Sharing the kinetic energy among the terms of the potential −0.25/√r + 0.5r² + r³ in four dimensions

In the continuum in four dimensions, H = −∇² + V(r) (ħ = 1, mass ½), with V(r) = −0.25/√r + 0.5r² + r³. Bound the lowest level E for ℓ = 0, ℓ = 2 and ℓ = 4 by splitting H into three one-term problems. Errors, in brackets, are relative to the kinetic energy.

Bounds are rounded outwards (lower ones down, upper ones up), and the scaled levels ε are rounded down. Errors come from the printed numbers.

Give each term a share x of T = −∇². The lowest level of a sum is at least the sum of the lowest levels, which by scaling are 0.25^(4/3) ε/x^(1/3) for −0.25/√r, √0.5 √x ε for 0.5r² and x^(3/5) ε for r³. Each ε is the level for coefficients of unit size. It depends on λ, where the centrifugal term is (λ² − ¼)/r². For r², ε = 2 + 2λ. Validated node counts bound ε from below in the other cases. The best shares make ⟨T⟩ equal in the pieces' own ground states. Next, λ²/r² can have its own shares y, so that a piece's kinetic part is proportional to x(−d²/dr² − 1/(4r²)) + yλ²/r², and its own λ is λ√(y/x). The best y make the pieces agree on ⟨1/r²⟩ too. Moments are uncertified, as is a piece's slack, which is its energy in the true state minus its lowest level. Errors are measured from the middle of the true level's interval.

For ℓ = 0, λ = 1, and the true level has 5.20053 < E < 5.20054, ⟨T⟩ ≈ 3.17 and ⟨1/r²⟩ ≈ 1.54. With ε = −0.34284, 4 and 4.78991, equal shares give −0.078 + 1.633 + 2.478, or E ≥ 4.03 (37%), and ⟨T⟩ ≈ 0.0779, 2.45 and 4.46. Shares 0.0207, 0.199 and 0.7803 give −0.19665 + 1.26174 + 4.12747, or E ≥ 5.1925 (0.25%), with ⟨T⟩ ≈ 3.17, 3.17 and 3.17, and ⟨1/r²⟩ ≈ 1.95, 1.59 and 1.52. With both kinds of share:
term | x | y | own λ | ε | level | ⟨1/r²⟩ | share of slack
−0.25/√r | 0.01 | 0.0311 | 1.7635 | −0.265079 | −0.19377 | 1.54 | 54%
0.5r² | 0.19 | 0.211 | 1.0538 | 4.10763 | 1.26606 | 1.54 | 34%
r³ | 0.8 | 0.7579 | 0.97333 | 4.7168 | 4.12574 | 1.54 | 12%
This sums to E ≥ 5.1980 (0.080%), so y removes 68% of the error. The radial function exp(−½(r/b)²) has ⟨H⟩ ≈ 2/b² − 0.229766/√b + b² + 3.32335b³. At b = 0.793 that is 3.18041 − 0.25802 + 0.62885 + 1.65728, so E ≤ 5.2086 (0.25%). The radial function exp(−½(r/b)^2.2) has ⟨H⟩ ≈ 2.3805/b² − 0.238302/√b + 0.843117b² + 2.54234b³. At b = 0.866 that is 3.17419 − 0.25608 + 0.63230 + 1.65115, so E ≤ 5.2016 (0.034%).

For ℓ = 2, λ = 3, and the true level has 11.685732 < E < 11.685733, ⟨T⟩ ≈ 6.93 and ⟨1/r²⟩ ≈ 0.565. With ε = −0.200595, 8 and 10.6924, equal shares give −0.046 + 3.266 + 5.531, or E ≥ 8.75 (42%), and ⟨T⟩ ≈ 0.0456, 4.90 and 9.96. Shares 0.0077, 0.167 and 0.8253 give −0.15998 + 2.31171 + 9.52889, or E ≥ 11.6806 (0.074%), with ⟨T⟩ ≈ 6.93, 6.92 and 6.93, and ⟨1/r²⟩ ≈ 0.638, 0.577 and 0.563. With both kinds of share:
term | x | y | own λ | ε | level | ⟨1/r²⟩
−0.25/√r | 0.003 | 0.00928 | 5.2764 | −0.144862 | −0.158186 | 0.565
0.5r² | 0.15 | 0.174 | 3.2311 | 8.46219 | 2.317466 | 0.565
r³ | 0.847 | 0.81672 | 2.9459 | 10.5235 | 9.525554 | 0.565
This sums to E ≥ 11.68483 (0.013%), so y removes 82% of the error. The radial function r² exp(−½(r/b)^2.2) has ⟨H⟩ ≈ 5.012251/b² − 0.19424/√b + 1.599266b² + 6.19426b³. At b = 0.851 that is 6.921077 − 0.210559 + 1.158190 + 3.817492, so E ≤ 11.68620 (0.0067%).

For ℓ = 4, λ = 5, and the true level has 18.711388 < E < 18.711389, ⟨T⟩ ≈ 11.0 and ⟨1/r²⟩ ≈ 0.362. With ε = −0.149577, 12 and 17.2122, equal shares give −0.03 + 4.90 + 8.90, or E ≥ 13.7 (46%), and ⟨T⟩ ≈ 0.0340, 7.35 and 16.0. Shares 0.00436, 0.148 and 0.84764 give −0.14420 + 3.26435 + 15.58703, or E ≥ 18.7071 (0.039%), with ⟨T⟩ ≈ 11.0, 11.0 and 11.0, and ⟨1/r²⟩ ≈ 0.393, 0.368 and 0.361. With both kinds of share:
term | x | y | own λ | ε | level | ⟨1/r²⟩
−0.25/√r | 0.0016 | 0.00492 | 8.7678 | −0.10622 | −0.143028 | 0.362
0.5r² | 0.13 | 0.152 | 5.4065 | 12.813 | 3.266687 | 0.363
r³ | 0.8684 | 0.84308 | 4.9266 | 16.9642 | 15.587098 | 0.362
This sums to E ≥ 18.71075 (0.0058%), so y removes 85% of the error. The radial function r⁴ exp(−½(r/b)^2.2) has ⟨H⟩ ≈ 7.768373/b² − 0.174626/√b + 2.3202984b² + 10.554136b³. At b = 0.839 that is 11.035859 − 0.190646 + 1.633307 + 6.233164, so E ≤ 18.71169 (0.0027%).